Two-sided bounds for a Dirac particle in a Woods–Saxon well

In the continuum in two dimensions (ħ = c = 1, unit mass), the radial Dirac equations are G′ + κG/r = (1 + E − V)F and F′ − κF/r = (1 − E + V)G, with V = −0.3/(1 + e^(r − 10)). Bound the lowest level above −1 for κ = −1/2, κ = −3/2 and κ = 1/2. Errors are relative to the binding energy 1 − E.

Bounds are rounded outwards (lower ones down, upper ones up). Errors come from the printed numbers.

Eliminating F shows that Q = ∫[(G′ + κG/r)²/(1 + E − V) + (1 − E + V)G²] dr vanishes on an eigenfunction. Its denominator is positive for E > −1, as V ≤ 0. Completing the square with any guess y(r) for −F/G gives Q ≥ ∫(1 + y²)(L − E)G² dr, where L = V + (1 − y² + y′ − 2κy/r)/(1 + y²). So E ≥ inf L. Since Q falls as E rises, any G with Q < 0 at a trial energy under 1 puts a level below it (Talman's minimax). Averages are taken in G². From a simple start, and with coefficients from convex optimization, each step adds the term that does best and can be rounded and proved in interval arithmetic, with near ties going to the shorter formula. A few of the others, picked by rank, are compared with it, using unrounded and uncertified optima. The tables give L at a few radii, the lower bound's error, and the time to round and prove it. Errors are measured from the middle of a validated node count's interval.

Take κ = −1/2.
1. With y = 0.05, L = V + (0.9975 + 0.05/r)/1.0025 ≥ 0.706, tightest at r ≈ 5.0.
2. Adding r/√(400 + r²) removes 46% of the error. That gain would be 93% as large with e^(−0.05r) and 21% with r e^(−r). The constant drops out. With y = 0.3r/√(400 + r²), y′ + y/r = 0.3(800 + r²)/(400 + r²)^(3/2) and L ≥ 0.717, tightest at r ≈ 6.0.
A node count gives 0.72983 < E < 0.72984.
step | L(0.5) | L(2.1) | L(4.2) | L(6.6) | L(10) | error | time
1 | 0.795 | 0.719 | 0.708 | 0.712 | 0.850 | 8.8% | 30 ms
2 | 0.730 | 0.728 | 0.722 | 0.719 | 0.838 | 4.8% | 90 ms
G = √r e^(−0.25r) has ⟨V⟩ ≈ −0.28411 and ⟨0.25²/(1.747 − V)⟩ ≈ 0.03079, whose sum is below −0.253, so E ≤ 0.747 (6.4%). G = √r e^(−0.0227r²) has ⟨V⟩ ≈ −0.291869 and ⟨(0.0454r)²/(1.7309 − V)⟩ ≈ 0.022709, whose sum is below −0.2691, so E ≤ 0.7309 (0.39%). The Schrödinger equation gives about 0.7297346, rest mass included, which only the node count excludes.

Take κ = −3/2.
1. With y = 0.1, L = V + (0.99 + 0.3/r)/1.01 ≥ 0.734, tightest at r ≈ 6.3.
2. Adding r/√(400 + r²) removes 43% of the error. That gain would be 93% as large with r/(400 + r²). The constant drops out. With y = 0.37r/√(400 + r²), y′ + 3y/r = 0.37(1600 + 3r²)/(400 + r²)^(3/2) and L ≥ 0.75, tightest at r ≈ 6.5.
A node count gives 0.77127 < E < 0.77128.
step | L(2) | L(3.8) | L(5.8) | L(7.9) | L(10) | error | time
1 | 0.829 | 0.759 | 0.736 | 0.751 | 0.860 | 16% | 30 ms
2 | 0.771 | 0.763 | 0.752 | 0.762 | 0.858 | 9.3% | 80 ms
G = r^(3/2) e^(−0.35r) has ⟨V⟩ ≈ −0.26814 and ⟨0.35²/(1.792 − V)⟩ ≈ 0.05953, whose sum is below −0.208, so E ≤ 0.792 (9.1%). G = r^(3/2) e^(−0.0272r²) has ⟨V⟩ ≈ −0.281066 and ⟨(0.0544r)²/(1.7727 − V)⟩ ≈ 0.053695, whose sum is below −0.2273, so E ≤ 0.7727 (0.62%).

Take κ = 1/2.
1. With y = −0.98/r + 0.1, y′ − y/r = 1.96/r² − 0.1/r and L ≥ 0.734, tightest at r ≈ 6.3.
2. Adding r/(400 + r²) removes 63% of the error. That gain would be 94% as large with r e^(−0.05r). With y = −0.5/r − 0.24 + 21.2r/(400 + r²), y′ − y/r = 1/r² + 0.24/r − 42.4r²/(400 + r²)² and L ≥ 0.757, tightest at r ≈ 2.5 and 7.3.
3. Adding r e^(−0.5r) removes 33% of the error. That gain would be 91% as large with r/√(25 + r²). With y = −0.7/r − 0.36 + 28r/(400 + r²) + 0.177r e^(−0.5r), y′ − y/r = 1.4/r² + 0.36/r − 56r²/(400 + r²)² − 0.0885r e^(−0.5r) and L ≥ 0.7614, tightest at r ≈ 1.9 and 7.2.
A node count gives 0.77051 < E < 0.77052.
step | L(2) | L(3.7) | L(5.8) | L(7.9) | L(10) | error | time
1 | 0.818 | 0.761 | 0.736 | 0.750 | 0.860 | 16% | 0.1 s
2 | 0.763 | 0.764 | 0.764 | 0.760 | 0.831 | 5.9% | 0.2 s
3 | 0.7623 | 0.7650 | 0.7648 | 0.7644 | 0.8317 | 4.0% | 0.4 s
G = r^(3/2) e^(−0.35r) has ⟨V⟩ ≈ −0.26814 and ⟨(2/r − 0.35)²/(1.791 − V)⟩ ≈ 0.05880, whose sum is below −0.209, so E ≤ 0.791 (8.9%). G = r^(3/2) e^(−0.027r²) has ⟨V⟩ ≈ −0.280690 and ⟨(2/r − 0.054r)²/(1.7719 − V)⟩ ≈ 0.052579, whose sum is below −0.2281, so E ≤ 0.7719 (0.60%).

Without the node counts, the best bounds above put E(−3/2) − E(−1/2) between 0.019 and 0.056, and E(1/2) − E(−3/2) between −0.012 and 0.022, which leaves the sign of this spin–orbit splitting open.